# One sum-of-squares proof for a whole range of a parameter: one Si–C π bond and one lone pair of the molecule C=[SiH]S with its H4–C–Si–S dihedral at 0°

The molecule CH₄SSi (SMILES C=[SiH]S), with its H4–C–Si–S dihedral at 0°. Bond lengths in Å: C–Si 1.75. We keep 4 electrons in 3 localized RHF/6-31G* orbitals, and freeze the other 36. Filled in the mean field: 1 = sp(S), 2 = π(C–Si). Empty: 3 = π*(C–Si). Only the repulsion integrals that round to at least 20 millihartree in size are kept, and the mean field of the others is included in h.

H = Σ h_pq E_pq + ½ Σ (pq|rs) (E_pq E_rs − δ_qr E_ps), where E_pq = a†_p↑ a_q↑ + a†_p↓ a_q↓. It is defined by these rounded integrals, in units of 10 millihartree, with h_pq = h_qp and (pq|rs) = (qp|rs) = (rs|pq). Any others are zero.
h11 = −153, h22 = −102, h33 = −84, h23 = −1
(11|11) = 57, (11|22) = 16, (11|33) = 19, (22|22) = 39, (22|33) = 36, (33|33) = 36
(23|23) = 10
(11|23) = −3, (22|23) = 6, (33|23) = 3

Bounds in tables are rounded outwards, and gaps and percentages come from the printed numbers. Means, estimates and other approximate numbers below are rounded one at a time, so a list of them can miss its exact total in the last digit, and one that shows as zero may just be small.

Write E12 for E_pq with p = 1 and q = 2, n1 = E11, T12 = E12 + E21 and d1 = n1 (n1 − 1)/2. Consider H + λW for 0 ≤ λ ≤ 1, with
W = 15 T23
At λ = 1 this mixes orbitals 2 and 3, as an electric field would. Let E(λ) be the lowest energy of 4 electrons in a singlet with the symmetry of the configurations below, which H and W don't connect to any others. Bounds on a grid of values give only the chords between them. The aim is a curved lower bound for every λ at once, by interpolating between sums of squares for the two ends.

## The matrices

Use these orthogonal configurations, where |2↑↓⟩ means a†_1↑ a†_1↓ a†_2↑ a†_3↓ acting on the vacuum, and so on:
φ1 = |220⟩
φ2 = |2↑↓⟩ − |2↓↑⟩
φ3 = |202⟩
Their squared norms form the diagonal matrix G = (1, 2, 1). Measure all energies from −350. The lower triangle of ⟨φi|H + 350|φj⟩, which we now call H, is
φ1: 0
φ2: −2, 62
φ3: 10, −8, 45
The nonzero elements of ⟨φi|W|φj⟩, with i ≥ j, are
W21 = 30, W32 = 30

## Upper bounds

Any fixed vector x of coefficients has an energy that is linear in λ, and so gives an upper bound for every λ. Diagonalize numerically at the start, the middle and the end, and scale and round each ground state:
x = (5, 0, −1) gives E(λ) ≤ (−55)/26 ≈ −2.12
x = (50, −8, −9) gives E(λ) ≤ (−939 − 19680 λ)/2709 ≈ −0.35 − 7.26 λ
x = (50, −17, −3) gives E(λ) ≤ (17907 − 47940 λ)/3087 ≈ 5.80 − 15.53 λ

## The two ends, and the chord

A symmetric matrix is a sum of squares if Gaussian elimination meets only positive pivots, since each step completes one square. Take energies just under the computed ones at the ends, and lower them by small margins that are chosen later:
M = H + 2.15 G has pivots of about 2.2, 64 and 0.61.
N = H + W + 9.77 G has pivots of about 9.8, 1.3 and 10.
So (1 − λ) M + λ N is a sum of squares too, and E(λ) ≥ −2.15 − 7.62 λ. This says that E is concave. At λ = ½ the chord is about 1.99 below the upper bound, with both rounded outwards as in the table at the end, so there may be room to add κ λ(1 − λ), with κ up to about 7.96.

## Adding a curvature

Multiplying the linear terms by (1 − λ) + λ = 1 gives
(1 − λ) M + λ N − κ λ(1 − λ) G = (1 − λ)² M + λ² N + λ(1 − λ)(M + N − κG).
So it is enough that M + N − κG be positive. But M + N is twice the matrix at λ = ½, measured from the chord, so this allows only about half the room. Here and below, we find the largest κ that works by diagonalizing numerically, and round it down. With κ = 3.95 its pivots are about 8.0, 55 and 0.14.

## Interpolating inside the squares

The other half is lost because (1 − λ)² M + λ² N doesn't vanish on the ground state at λ. Let A and B be the square roots (G^(−½) M G^(−½))^½ G^½ and (G^(−½) N G^(−½))^½ G^½, so that AᵀA = M and BᵀB = N. A nearly annihilates the first ground state and B the last, so if those states are similar, A and B map a state in between to nearly opposite vectors, and C = (1 − λ) A + λ B nearly annihilates it. For any A and B, the matrix above equals
CᵀC + (1 − λ)² (M − AᵀA) + λ² (N − BᵀB) + λ(1 − λ)(M + N − AᵀB − BᵀA − κG).
To leave room for rounding them to one decimal, use M − 0.02 G and N − 0.02 G under the square roots, and multiply A by 0.94 and B by 0.97. Those multiples of G are the margins. To find them and the two factors, we back off in small steps until M − AᵀA and N − BᵀB are positive. We keep the first choice that works, which need not give the best bound. The rows of A are then
(0.4, −0.2, 1.3)
(−0.1, 7.6, −0.4)
(1.3, −0.6, 6.3)
and those of B are
(1.3, 3.7, 0.8)
(2.6, 7.8, 1)
(0.8, 1.4, 7.1)

M − AᵀA has pivots of about 0.29, 7.6 and 0.15, and N − BᵀB of about 0.68, 0.34 and 1.3. The lower triangle of M + N − AᵀB − BᵀA is
φ1: 9.32
φ2: 4.46, 32.44
φ3: 4.86, 0.31, 11.18
Subtracting κG with κ = 4.82 leaves pivots of about 4.5, 18 and 0.0061. That is 61% of the room.

## Result

All the pivots' signs were checked in exact arithmetic, so for every λ from 0 to 1 it is proved that, measured from −350,
E(λ) ≥ −2.15 − 7.62 λ + 4.82 λ(1 − λ).
The table compares this with the best of the three upper bounds, and with diagonalizing in floating point, which isn't part of the proof.

| λ | chord | lower bound | upper bound | computed E |
| --- | --- | --- | --- | --- |
| 0 | −2.15 | −2.15 | −2.11 | −2.12 |
| 0.25 | −4.06 | −3.16 | −2.16 | −2.57 |
| 0.5 | −5.96 | −4.76 | −3.97 | −3.98 |
| 0.75 | −7.87 | −6.97 | −5.84 | −6.37 |
| 1 | −9.77 | −9.77 | −9.72 | −9.74 |

# The same method for 4 electrons in 3 orbitals of the molecule C=[SiH]S with its H4–C–Si–S dihedral at 80°

The molecule CH₄SSi (SMILES C=[SiH]S), turned about its C–Si bond so that the dihedral H4–C–Si–S is 80° (from 0°). Bond lengths in Å: C–Si 1.75; Si–S 2.15. We keep 4 electrons in 3 localized RHF/6-31G* orbitals, and freeze the other 36. Filled in the mean field: 1 = sp(S), 2 = π(C–Si). Empty: 3 = σ*(C–Si–S). Only the repulsion integrals that round to at least 20 millihartree in size are kept, and the mean field of the others is included in h.

H = Σ h_pq E_pq + ½ Σ (pq|rs) (E_pq E_rs − δ_qr E_ps), where E_pq = a†_p↑ a_q↑ + a†_p↓ a_q↓. It is defined by these rounded integrals, in units of 10 millihartree, with h_pq = h_qp and (pq|rs) = (qp|rs) = (rs|pq). Any others are zero.
h11 = −153, h22 = −101, h33 = −79, h12 = −1, h13 = −3, h23 = 1
(11|11) = 57, (11|22) = 15, (11|33) = 28, (22|22) = 43, (22|33) = 29, (33|33) = 34
(13|13) = 2, (23|23) = 5
(11|23) = 3, (22|13) = 2, (22|23) = −7, (33|13) = 2

Consider H + λW for 0 ≤ λ ≤ 1, with
W = 15 T23
At λ = 1 this mixes orbitals 2 and 3, as an electric field would. Let E(λ) be the lowest energy of 4 electrons in a singlet.

## The matrices

Use these orthogonal configurations, where |2↑↓⟩ means a†_1↑ a†_1↓ a†_2↑ a†_3↓ acting on the vacuum, and so on:
φ1 = |220⟩
φ2 = |2↑↓⟩ − |2↓↑⟩
φ3 = |202⟩
φ4 = |↑2↓⟩ − |↓2↑⟩
φ5 = |↑↓2⟩ − |↓↑2⟩
φ6 = |022⟩
Their squared norms form the diagonal matrix G = (1, 2, 1, 2, 2, 1). Measure all energies from −348. The lower triangle of ⟨φi|H + 348|φj⟩, which we now call H, is
φ1: 0
φ2: 0, 74
φ3: 5, 14, 83
φ4: 2, 2, 0, 140
φ5: 0, −2, −2, 6, 184
φ6: 2, 0, 0, 6, −2, 171
The nonzero elements of ⟨φi|W|φj⟩, with i ≥ j, are
W21 = 30, W32 = 30, W54 = −30

## Upper bounds

Diagonalize numerically at the start, the middle and the end, and scale and round each ground state:
x = (50, 1, −3, −1, 0, −1) gives E(λ) ≤ (−844 + 2820 λ)/2514 ≈ −0.34 + 1.12 λ
x = (100, −19, 1, −1, 0, −1) gives E(λ) ≤ (26864 − 115140 λ)/10726 ≈ 2.50 − 10.73 λ
x = (100, −37, 12, −1, 0, −1) gives E(λ) ≤ (112497 − 248640 λ)/12885 ≈ 8.73 − 19.30 λ

## The two ends, and the chord

Take energies just under the computed ones at the ends, and lower them by small margins that are chosen later:
M = H + 0.4 G has pivots of about 0.40, 75, 18, 96, 184 and 111.
N = H + W + 10.59 G has pivots of about 11, 10, 3.9, 135, 192 and 102.
So (1 − λ) M + λ N is a sum of squares too, and E(λ) ≥ −0.4 − 10.19 λ. At λ = ½ the chord is about 2.64 below the upper bound, with both rounded outwards as in the table at the end, so there may be room to add κ λ(1 − λ), with κ up to about 10.56.

## Adding a curvature

Multiplying the linear terms by (1 − λ) + λ = 1 gives
(1 − λ) M + λ N − κ λ(1 − λ) G = (1 − λ)² M + λ² N + λ(1 − λ)(M + N − κG).
So it is enough that M + N − κG be positive. With κ = 5.25 its pivots are about 5.7, 2.7, 142, 176, 362 and 63.

## Interpolating inside the squares

Let A and B be the square roots (G^(−½) M G^(−½))^½ G^½ and (G^(−½) N G^(−½))^½ G^½, so that AᵀA = M and BᵀB = N.
To leave room for rounding them to one decimal, use M − 0.03 G and N − 0.02 G under the square roots, and multiply A by 0.9 and B by 0.9. The rows of A are then
(0.1, −0.1, 0.5, 0.2, 0, 0.1)
(−0.1, 7.7, 0.6, 0.1, −0.1, 0)
(0.5, 0.8, 8.2, 0, −0.1, 0)
(0.1, 0.1, 0, 10.7, 0.2, 0.2)
(0, −0.1, −0.1, 0.2, 12.2, −0.1)
(0.1, 0, 0, 0.3, −0.1, 11.8)
and those of B are
(1.4, 3.6, −0.1, 0.2, 0, 0.1)
(2.6, 7.6, 1.8, 0.1, −0.1, 0)
(−0.1, 2.6, 8.5, 0, −0.1, 0)
(0.1, 0.1, 0, 11.4, −0.8, 0.2)
(0, −0.1, −0.1, −0.8, 12.9, 0)
(0.1, 0, 0, 0.2, −0.1, 12.1)

M − AᵀA has pivots of about 0.11, 14, 8.0, 11, 36 and 5.6, and N − BᵀB of about 1.8, 1.5, 2.8, 22, 33 and 8.5. The lower triangle of M + N − AᵀB − BᵀA is
φ1: 11.29
φ2: 9.28, 49.46
φ3: 4.5, 9.63, 35.51
φ4: 1.19, −0.5, −0.38, 58.12
φ5: 0.37, 0.44, 0.42, −4.47, 75.48
φ6: 1.42, −0.4, −0.05, 1.47, −0.2, 67.33
Subtracting κG with κ = 8.43 leaves pivots of about 2.9, 2.5, 10, 21, 55 and 9.2. That is 80% of the room.

## Result

All the pivots' signs were checked in exact arithmetic, so for every λ from 0 to 1 it is proved that, measured from −348,
E(λ) ≥ −0.4 − 10.19 λ + 8.43 λ(1 − λ).
The table compares this with the best of the three upper bounds, and with diagonalizing in floating point, which isn't part of the proof.

| λ | chord | lower bound | upper bound | computed E |
| --- | --- | --- | --- | --- |
| 0 | −0.40 | −0.40 | −0.33 | −0.36 |
| 0.25 | −2.95 | −1.37 | −0.17 | −0.89 |
| 0.5 | −5.50 | −3.39 | −2.86 | −2.87 |
| 0.75 | −8.05 | −6.47 | −5.74 | −6.18 |
| 1 | −10.59 | −10.59 | −10.56 | −10.57 |

# The same method for one O–O σ bond and one lone pair of performic acid

Performic acid (CH₂O₃, SMILES O=COO, with its heavy atoms numbered from the left). Bond lengths in Å: O3–O4 1.40. We keep 4 electrons in 3 localized RHF/6-31G* orbitals, and freeze the other 28. Filled in the mean field: 1 = σ(O3–O4), 2 = p(O4). Empty: 3 = σ*(O3–O4). Only the repulsion integrals that round to at least 20 millihartree in size are kept, and the mean field of the others is included in h.

H = Σ h_pq E_pq + ½ Σ (pq|rs) (E_pq E_rs − δ_qr E_ps), where E_pq = a†_p↑ a_q↑ + a†_p↓ a_q↓. It is defined by these rounded integrals, in units of 10 millihartree, with h_pq = h_qp and (pq|rs) = (qp|rs) = (rs|pq). Any others are zero.
h11 = −280, h22 = −245, h33 = −204, h13 = 30
(11|11) = 76, (11|22) = 56, (11|33) = 71, (22|22) = 79, (22|33) = 60, (33|33) = 73
(12|12) = 3, (13|13) = 22, (23|23) = 3
(11|13) = 3, (22|13) = −17
(12|23) = −3

Consider H + λW for 0 ≤ λ ≤ 1, with
W = −373 − 95 n1 − 57 n2 + 33 n3 + 2 T13 − H
At λ = 1 this replaces H by its spin-averaged Fock operator, with a constant that keeps the mean-field energy fixed. Perturbation theory follows this path backwards, starting at λ = 1 and switching the correlation on. Let E(λ) be the lowest energy of 4 electrons in a singlet with the symmetry of the configurations below, which H and W don't connect to any others.

## The matrices

Use these orthogonal configurations, where |↑2↓⟩ means a†_1↑ a†_2↑ a†_2↓ a†_3↓ acting on the vacuum, and so on:
φ1 = |220⟩
φ2 = |202⟩
φ3 = |↑2↓⟩ − |↓2↑⟩
φ4 = |022⟩
Their squared norms form the diagonal matrix G = (1, 1, 2, 1). Measure all energies from −677. The lower triangle of ⟨φi|H + 677|φj⟩, which we now call H, is
φ1: 0
φ2: 3, 98
φ3: 4, 6, 202
φ4: 22, 3, −2, 165
and that of ⟨φi|W|φj⟩ is
φ1: 0
φ2: −3, 82
φ3: 0, −6, 54
φ4: −22, −3, 6, 91

## Upper bounds

Diagonalize numerically at the start, the middle and the end, and scale and round each ground state:
x = (100, −2, −2, −13) gives E(λ) ≤ (−30815 + 74431 λ)/10181 ≈ −3.03 + 7.31 λ
x = (100, −1, −2, −5) gives E(λ) ≤ (−19155 + 25239 λ)/10034 ≈ −1.91 + 2.52 λ
x = (50, 0, −1, 0) gives E(λ) ≤ (−198 + 54 λ)/2502 ≈ −0.08 + 0.02 λ

## The two ends, and the chord

Take energies just under the computed ones at the ends, and lower them by small margins that are chosen later:
M = H + 3.06 G has pivots of about 3.1, 98, 203 and 1.8.
N = H + W + 0.09 G has pivots of about 0.090, 180, 78 and 256.
So (1 − λ) M + λ N is a sum of squares too, and E(λ) ≥ −3.06 + 2.97 λ. At λ = ½ the chord is about 0.93 below the upper bound, with both rounded outwards as in the table at the end, so there may be room to add κ λ(1 − λ), with κ up to about 3.72.

## Adding a curvature

Multiplying the linear terms by (1 − λ) + λ = 1 gives
(1 − λ) M + λ N − κ λ(1 − λ) G = (1 − λ)² M + λ² N + λ(1 − λ)(M + N − κG).
So it is enough that M + N − κG be positive. With κ = 1.84 its pivots are about 1.3, 272, 411 and 0.61.

## Interpolating inside the squares

Let A and B be the square roots (G^(−½) M G^(−½))^½ G^½ and (G^(−½) N G^(−½))^½ G^½, so that AᵀA = M and BᵀB = N.
To leave room for rounding them to one decimal, use M − 0.03 G and N − 0.02 G under the square roots, and multiply A by 0.9 and B by 0.94. The rows of A are then
(0.2, 0.2, 0.4, 1.5)
(0.2, 9, 0.3, 0.1)
(0.3, 0.2, 13, −0.1)
(1.5, 0.1, −0.1, 11.6)
and those of B are
(0.1, 0, 0.3, 0)
(0, 12.6, 0, 0)
(0.2, 0, 15, 0.1)
(0, 0, 0.1, 15)

M − AᵀA has pivots of about 0.64, 19, 39 and 0.42, and N − BᵀB of about 0.040, 21, 7.6 and 31. The lower triangle of M + N − AᵀB − BᵀA is
φ1: 2.99
φ2: 0.42, 54.35
φ3: 0.65, −0.85, 74.08
φ4: −0.66, 0.22, 2.09, 76.17
Subtracting κG with κ = 2.97 leaves pivots of about 0.020, 43, 42 and 28. That is 80% of the room.

## Result

All the pivots' signs were checked in exact arithmetic, so for every λ from 0 to 1 it is proved that, measured from −677,
E(λ) ≥ −3.06 + 2.97 λ + 2.97 λ(1 − λ).
The table compares this with the best of the three upper bounds, and with diagonalizing in floating point, which isn't part of the proof.

| λ | chord | lower bound | upper bound | computed E |
| --- | --- | --- | --- | --- |
| 0 | −3.06 | −3.06 | −3.02 | −3.03 |
| 0.25 | −2.32 | −1.77 | −1.28 | −1.55 |
| 0.5 | −1.58 | −0.84 | −0.65 | −0.65 |
| 0.75 | −0.84 | −0.28 | −0.06 | −0.20 |
| 1 | −0.09 | −0.09 | −0.05 | −0.06 |

# The same method for 5 electrons in 4 orbitals of the chloromethyl radical with its C–H3 and C–H4 bonds stretched to 1.50 Å

The chloromethyl radical (CH₂Cl, SMILES [CH2]Cl), with its C–H3 and C–H4 bonds stretched from 1.07 to 1.50 Å. We keep 5 electrons in 4 localized ROHF/def2-SVP orbitals of the doublet, and freeze the other 20. Filled in the mean field: 1 = σ(C–H3), 2 = p(Cl). Half filled: 3 = p(C). Empty: 4 = σ*(C–H3). Only the repulsion integrals that round to at least 30 millihartree in size are kept, and the mean field of the others is included in h.

H = Σ h_pq E_pq + ½ Σ (pq|rs) (E_pq E_rs − δ_qr E_ps), where E_pq = a†_p↑ a_q↑ + a†_p↓ a_q↓. It is defined by these rounded integrals, in units of 10 millihartree, with h_pq = h_qp and (pq|rs) = (qp|rs) = (rs|pq). Any others are zero.
h11 = −205, h22 = −178, h33 = −178, h44 = −157, h14 = −19, h23 = −12
(11|11) = 58, (11|22) = 24, (11|33) = 42, (11|44) = 55, (22|22) = 51, (22|33) = 32, (22|44) = 24, (33|33) = 53, (33|44) = 42, (44|44) = 57
(13|13) = 4, (14|14) = 16, (23|23) = 4
(11|23) = 5, (22|14) = 4, (22|23) = −5, (33|14) = 12, (33|23) = 7, (44|23) = 5
(13|34) = 3

Consider H + λW for 0 ≤ λ ≤ 1, with
W = −45 n4
At λ = 1 this lowers the level of orbital 4, as a nearby charge or a substituent might. Let E(λ) be the lowest energy of 5 electrons in a doublet with the symmetry of the configurations below, which H and W don't connect to any others.

## The matrices

Use these orthogonal configurations, where |22↑0⟩ means a†_1↑ a†_1↓ a†_2↑ a†_2↓ a†_3↑ acting on the vacuum, and so on:
φ1 = |22↑0⟩
φ2 = |↑2↓↑⟩ − |↓2↑↑⟩
φ3 = 2|↑2↑↓⟩ − |↑2↓↑⟩ − |↓2↑↑⟩
φ4 = |02↑2⟩
Their squared norms form the diagonal matrix G = (1, 2, 6, 1). Measure all energies from −599. The lower triangle of ⟨φi|H + 599|φj⟩, which we now call H, is
φ1: 0
φ2: 5, 90
φ3: −3, 48, 318
φ4: 16, −4, 6, 99
The nonzero elements of ⟨φi|W|φj⟩, with i ≥ j, are
W22 = −90, W33 = −270, W44 = −90

## Upper bounds

Diagonalize numerically at the start, the middle and the end, and scale and round each ground state:
x = (50, −3, 1, −8) gives E(λ) ≤ (−7712 − 6840 λ)/2588 ≈ −2.98 − 2.64 λ
x = (20, −3, 1, −6) gives E(λ) ≤ (−372 − 4320 λ)/460 ≈ −0.81 − 9.39 λ
x = (20, −12, 5, −16) gives E(λ) ≤ (24758 − 42750 λ)/1094 ≈ 22.63 − 39.08 λ

## The two ends, and the chord

Take energies just under the computed ones at the ends, and lower them by small margins that are chosen later:
M = H + 3.01 G has pivots of about 3.0, 88, 301 and 0.87.
N = H + W + 16.49 G has pivots of about 16, 31, 70 and 0.17.
So (1 − λ) M + λ N is a sum of squares too, and E(λ) ≥ −3.01 − 13.48 λ. At λ = ½ the chord is about 4.25 below the upper bound, with both rounded outwards as in the table at the end, so there may be room to add κ λ(1 − λ), with κ up to about 17.00.

## Adding a curvature

Multiplying the linear terms by (1 − λ) + λ = 1 gives
(1 − λ) M + λ N − κ λ(1 − λ) G = (1 − λ)² M + λ² N + λ(1 − λ)(M + N − κG).
So it is enough that M + N − κG be positive. With κ = 8.44 its pivots are about 11, 103, 329 and 0.13.

## Interpolating inside the squares

Let A and B be the square roots (G^(−½) M G^(−½))^½ G^½ and (G^(−½) N G^(−½))^½ G^½, so that AᵀA = M and BᵀB = N.
To leave room for rounding them to one decimal, use M − 0.02 G and N − 0.03 G under the square roots, and multiply A by 0.9 and B by 0.9. The rows of A are then
(0.3, 0.7, −0.6, 1.4)
(0.5, 8.7, 2.2, −0.2)
(−0.2, 1.3, 16.3, 0.2)
(1.4, −0.3, 0.4, 9)
and those of B are
(2.8, 1.3, −1.3, 2.1)
(0.9, 4.2, 4.2, −0.7)
(−0.5, 2.4, 9.9, 0.5)
(2.1, −1, 1.3, 3.9)

M − AᵀA has pivots of about 0.67, 16, 56 and 0.46, and N − BᵀB of about 3.2, 6.6, 13 and 0.029. The lower triangle of M + N − AᵀB − BᵀA is
φ1: 10.84
φ2: 0.88, 47.26
φ3: −0.54, 0.71, 139.18
φ4: 3.82, 4.68, −5.93, 50.94
Subtracting κG with κ = 10.47 leaves pivots of about 0.37, 24, 75 and 0.23. That is 62% of the room.

## Result

All the pivots' signs were checked in exact arithmetic, so for every λ from 0 to 1 it is proved that, measured from −599,
E(λ) ≥ −3.01 − 13.48 λ + 10.47 λ(1 − λ).
The table compares this with the best of the three upper bounds, and with diagonalizing in floating point, which isn't part of the proof.

| λ | chord | lower bound | upper bound | computed E |
| --- | --- | --- | --- | --- |
| 0 | −3.01 | −3.01 | −2.97 | −2.99 |
| 0.25 | −6.38 | −4.42 | −3.64 | −3.89 |
| 0.5 | −9.75 | −7.14 | −5.50 | −5.53 |
| 0.75 | −13.12 | −11.16 | −7.85 | −9.02 |
| 1 | −16.49 | −16.49 | −16.44 | −16.45 |

# The same method for one C–C σ bond and one lone pair of thioacetone with its S–C2–C3–H8 dihedral at 0°

Thioacetone (C₃H₆S, SMILES CC(C)=S, with its heavy atoms numbered from the left), with its S–C2–C3–H8 dihedral at 0°. Bond lengths in Å: C2–C3 1.49. We keep 4 electrons in 3 localized RHF/6-31G orbitals, and freeze the other 36. Filled in the mean field: 1 = σ(C2–C3), 2 = p(S). Empty: 3 = σ*(C2–C3). Only the repulsion integrals that round to at least 20 millihartree in size are kept, and the mean field of the others is included in h.

H = Σ h_pq E_pq + ½ Σ (pq|rs) (E_pq E_rs − δ_qr E_ps), where E_pq = a†_p↑ a_q↑ + a†_p↓ a_q↓. It is defined by these rounded integrals, in units of 10 millihartree, with h_pq = h_qp and (pq|rs) = (qp|rs) = (rs|pq). Any others are zero.
h11 = −198, h22 = −130, h33 = −98, h12 = 5, h13 = −8, h23 = 4
(11|11) = 70, (11|22) = 24, (11|33) = 64, (22|22) = 46, (22|33) = 24, (33|33) = 63
(13|13) = 15
(11|13) = 2, (11|23) = −3, (22|13) = 3, (22|23) = 2, (33|23) = −3

Consider H + λW for 0 ≤ λ ≤ 1, with
W = −30 T13
At λ = 1 this mixes orbitals 1 and 3, as an electric field would. Let E(λ) be the lowest energy of 4 electrons in a singlet.

## The matrices

Use these orthogonal configurations, where |2↑↓⟩ means a†_1↑ a†_1↓ a†_2↑ a†_3↓ acting on the vacuum, and so on:
φ1 = |220⟩
φ2 = |2↑↓⟩ − |2↓↑⟩
φ3 = |202⟩
φ4 = |↑2↓⟩ − |↓2↑⟩
φ5 = |↑↓2⟩ − |↓↑2⟩
φ6 = |022⟩
Their squared norms form the diagonal matrix G = (1, 2, 1, 2, 2, 1). Measure all energies from −444. The lower triangle of ⟨φi|H + 444|φj⟩, which we now call H, is
φ1: 0
φ2: 0, 150
φ3: 0, −10, 211
φ4: 0, −10, 0, 218
φ5: 0, 6, 10, 0, 336
φ6: 15, 0, 0, −4, 10, 193
The nonzero elements of ⟨φi|W|φj⟩, with i ≥ j, are
W41 = −60, W52 = 60, W64 = −60

## Upper bounds

Diagonalize numerically at the start, the middle and the end, and scale and round each ground state:
x = (25, 0, 0, 0, 0, −2) gives E(λ) ≤ (−728)/629 ≈ −1.16
x = (50, 0, 0, 6, 0, −3) gives E(λ) ≤ (5229 − 33840 λ)/2581 ≈ 2.03 − 13.11 λ
x = (50, 1, 0, 12, 0, 0) gives E(λ) ≤ (31302 − 72000 λ)/2790 ≈ 11.22 − 25.81 λ

## The two ends, and the chord

Take energies just under the computed ones at the ends, and lower them by small margins that are chosen later:
M = H + 1.19 G has pivots of about 1.2, 152, 212, 220, 338 and 4.7.
N = H + W + 14.63 G has pivots of about 15, 179, 225, 0.63, 318 and 181.
So (1 − λ) M + λ N is a sum of squares too, and E(λ) ≥ −1.19 − 13.44 λ. At λ = ½ the chord is about 3.39 below the upper bound, with both rounded outwards as in the table at the end, so there may be room to add κ λ(1 − λ), with κ up to about 13.56.

## Adding a curvature

Multiplying the linear terms by (1 − λ) + λ = 1 gives
(1 − λ) M + λ N − κ λ(1 − λ) G = (1 − λ)² M + λ² N + λ(1 − λ)(M + N − κG).
So it is enough that M + N − κG be positive. With κ = 6.72 its pivots are about 9.1, 318, 430, 57, 672 and 2.2.

## Interpolating inside the squares

Let A and B be the square roots (G^(−½) M G^(−½))^½ G^½ and (G^(−½) N G^(−½))^½ G^½, so that AᵀA = M and BᵀB = N.
To leave room for rounding them to one decimal, use M − 0.02 G and N − 0.02 G under the square roots, and multiply A by 0.94 and B by 0.94. The rows of A are then
(0.2, 0, 0, 0, 0, 1)
(0, 11.6, −0.3, −0.3, 0.2, 0)
(0, −0.4, 13.7, 0, 0.3, 0)
(0, −0.3, 0, 13.9, 0, −0.1)
(0, 0.2, 0.2, 0, 17.3, 0.2)
(1, 0, 0, −0.2, 0.4, 13.1)
and those of B are
(1.2, −0.1, 0, −4.7, 0, 0.5)
(−0.1, 12.4, −0.3, −0.4, 1.9, 0)
(0, −0.4, 14.1, 0, 0.4, 0)
(−3.3, −0.4, 0, 13.8, 0, −1.6)
(0, 1.9, 0.2, 0, 17.9, 0.2)
(0.5, 0, 0, −2.3, 0.3, 13.4)

M − AᵀA has pivots of about 0.15, 18, 24, 26, 37 and 1.1, and N − BᵀB of about 2.0, 22, 27, 0.14, 20 and 21. The lower triangle of M + N − AᵀB − BᵀA is
φ1: 14.34
φ2: 0.19, 42.64
φ3: −0.03, −2.1, 51.22
φ4: −10.82, −1.94, −0.21, 82.84
φ5: −0.48, 11.31, 3.88, 1.63, 83.06
φ6: 8.42, −0.84, −0.08, −6.87, 3.67, 49.34
Subtracting κG with κ = 11.01 leaves pivots of about 3.3, 21, 40, 26, 54 and 0.23. That is 81% of the room.

## Result

All the pivots' signs were checked in exact arithmetic, so for every λ from 0 to 1 it is proved that, measured from −444,
E(λ) ≥ −1.19 − 13.44 λ + 11.01 λ(1 − λ).
The table compares this with the best of the three upper bounds, and with diagonalizing in floating point, which isn't part of the proof.

| λ | chord | lower bound | upper bound | computed E |
| --- | --- | --- | --- | --- |
| 0 | −1.19 | −1.19 | −1.15 | −1.16 |
| 0.25 | −4.55 | −2.49 | −1.25 | −1.99 |
| 0.5 | −7.91 | −5.16 | −4.52 | −4.55 |
| 0.75 | −11.27 | −9.21 | −8.13 | −8.78 |
| 1 | −14.63 | −14.63 | −14.58 | −14.60 |